Critical couplings of the Hulthén potential, from Birman–Schwinger traces

In the continuum in three dimensions, H = −∇² − g v(r) (ħ = 1, mass ½), with v(r) = 1/(e^r − 1). Bound states with ℓ = 3 appear at couplings g₁ < g₂ < …. Bound the first two from the sums Tₙ = Σⱼ gⱼ⁻ⁿ, then repeat for ℓ = 4 and for ℓ = 5.

Bounds are rounded outwards (lower ones down, upper ones up). Percentages come from the printed numbers.

At zero energy the radial function is r³f, with f″ + 8f′/r = −g v f and f(0) = 1. It decays when the Jost function D(g) = f(∞) vanishes. Expanding f = Σ(−g)ⁿfₙ gives f₀ = 1 and fₙ₊₁(r) = ∫₀^r s v(s) [1 − (s/r)⁷] fₙ(s) ds/7, and these nested integrals were enclosed with piecewise Taylor polynomials in 1.2 s. With D = Σ(−g)ⁿdₙ:

d₁ = ∫ r v dr/7 = π²/42 ≈ 0.2349906
d₂ ≈ 0.02554014, d₃ ≈ 0.001719036, d₄ ≈ 0.00008092800, d₅ ≈ 2.852878×10⁻⁶, d₆ ≈ 7.871143×10⁻⁸

Decimals are shown rounded, and later steps use unrounded values. D is the determinant Π(1 − g/gⱼ) of a positive kernel, so T₁ = d₁, T₂ = d₁T₁ − 2d₂, and so on by Newton's identities:

T₂ ≈ 0.055220573 − 0.051080272 ≈ 0.004140301
T₃ ≈ 0.0009729317 − 0.0060016915 + 0.0051571070 ≈ 0.0001283472
T₄ ≈ 0.000030160375 − 0.000105743843 + 0.000403957187 − 0.000323711980 ≈ 4.661739×10⁻⁶
T₅ ≈ 1.818605×10⁻⁷, T₆ ≈ 7.372132×10⁻⁹

Positivity means Tₙ^(−1/n) < g₁ < Tₙ₋₁/Tₙ. By Bonferroni's inequalities, the first zero of D cut off at order n is a lower bound for odd n and an upper one for even n. A validated node count gives 23.146 < g₁ < 23.147, and brackets give each printed bound's relative error, from the middle of that interval.

n | Tₙ^(−1/n) | Tₙ₋₁/Tₙ | zero at order n
1 | 4.2 (82%) | none | 4.2 (82%)
2 | 15.5 (33%) | 56.8 (145%) | none
3 | 19.8 (14%) | 32.3 (40%) | 7.1 (69%)
4 | 21.5 (7.1%) | 27.6 (19%) | none
5 | 22.28 (3.7%) | 25.7 (11%) | 10.1 (56%)
6 | 22.66 (2.1%) | 24.7 (6.7%) | none

Four traces also define a 2×2 Ritz problem, (T₁ − gT₂)(T₃ − gT₄) = (T₂ − gT₃)², or g² − 199.4582g + 4603.345 = 0. Its roots G₁ ≈ 26.63636 and G₂ ≈ 172.82 give g₁ ≤ 26.7, 1.3 times closer than T₃/T₄, and g₂ ≤ 173. Taking G₂⁻⁴ ≈ 1.12×10⁻⁹ out of T₄ raises that trace's bound from 21.5210 to g₁ ≥ 21.5223, which removes 0.080% of its error. Taking G₁⁻⁴ ≈ 1.9866×10⁻⁶ out of T₄ gives g₂ ≥ 24.7, which is 26% below the node count's g₂ ≈ 33.348.

For ℓ = 4, the kernel is [1 − (s/r)⁹]/9:
d₁ = ∫ r v dr/9 = π²/54 ≈ 0.1827705
d₂ ≈ 0.01572411, d₃ ≈ 0.0008511071, d₄ ≈ 0.00003268403
T₂ ≈ 0.033405038 − 0.031448211 ≈ 0.001956827
T₃ ≈ 0.00035765019 − 0.00287390186 + 0.00255332131 ≈ 0.00003706964
T₄ ≈ 6.7752351×10⁻⁶ − 0.0000307693571 + 0.0001555572298 − 0.0001307361295 ≈ 8.269783×10⁻⁷
Then g² − 322.0395g + 12069.31 = 0, so 33.1 ≤ g₁ ≤ 43.3 and, from T₄, 36.8 ≤ g₂ ≤ 279.

For ℓ = 5, the kernel is [1 − (s/r)¹¹]/11:
d₁ = ∫ r v dr/11 = π²/66 ≈ 0.1495395
d₂ ≈ 0.01064389, d₃ ≈ 0.0004815770, d₄ ≈ 0.00001560555
T₂ ≈ 0.022362050 − 0.021287777 ≈ 0.001074273
T₃ ≈ 0.00016064624 − 0.00159168135 + 0.00144473095 ≈ 0.00001369584
T₄ ≈ 2.04806824×10⁻⁶ − 0.00001143444426 + 0.00007201476251 − 0.00006242219092 ≈ 2.061956×10⁻⁷
Then g² − 475.0726g + 26345.11 = 0, so 46.9 ≤ g₁ ≤ 64.2 and, from T₄, 51.0 ≤ g₂ ≤ 411.

In these two cases node counts give g₁ ≈ 36.694 and 53.327, and g₂ ≈ 49.280 and 68.296, so g₂/g₁ goes from 1.44 to 1.34 and 1.28. Bargmann's 1/T₁ now falls short of g₁ by 85% and 87%, and T₂^(−1/2) by 38% and 43%. These intervals don't order the second ℓ = 3 level and the first ℓ = 5 level, which the node count puts at g ≈ 33.348 and 53.327.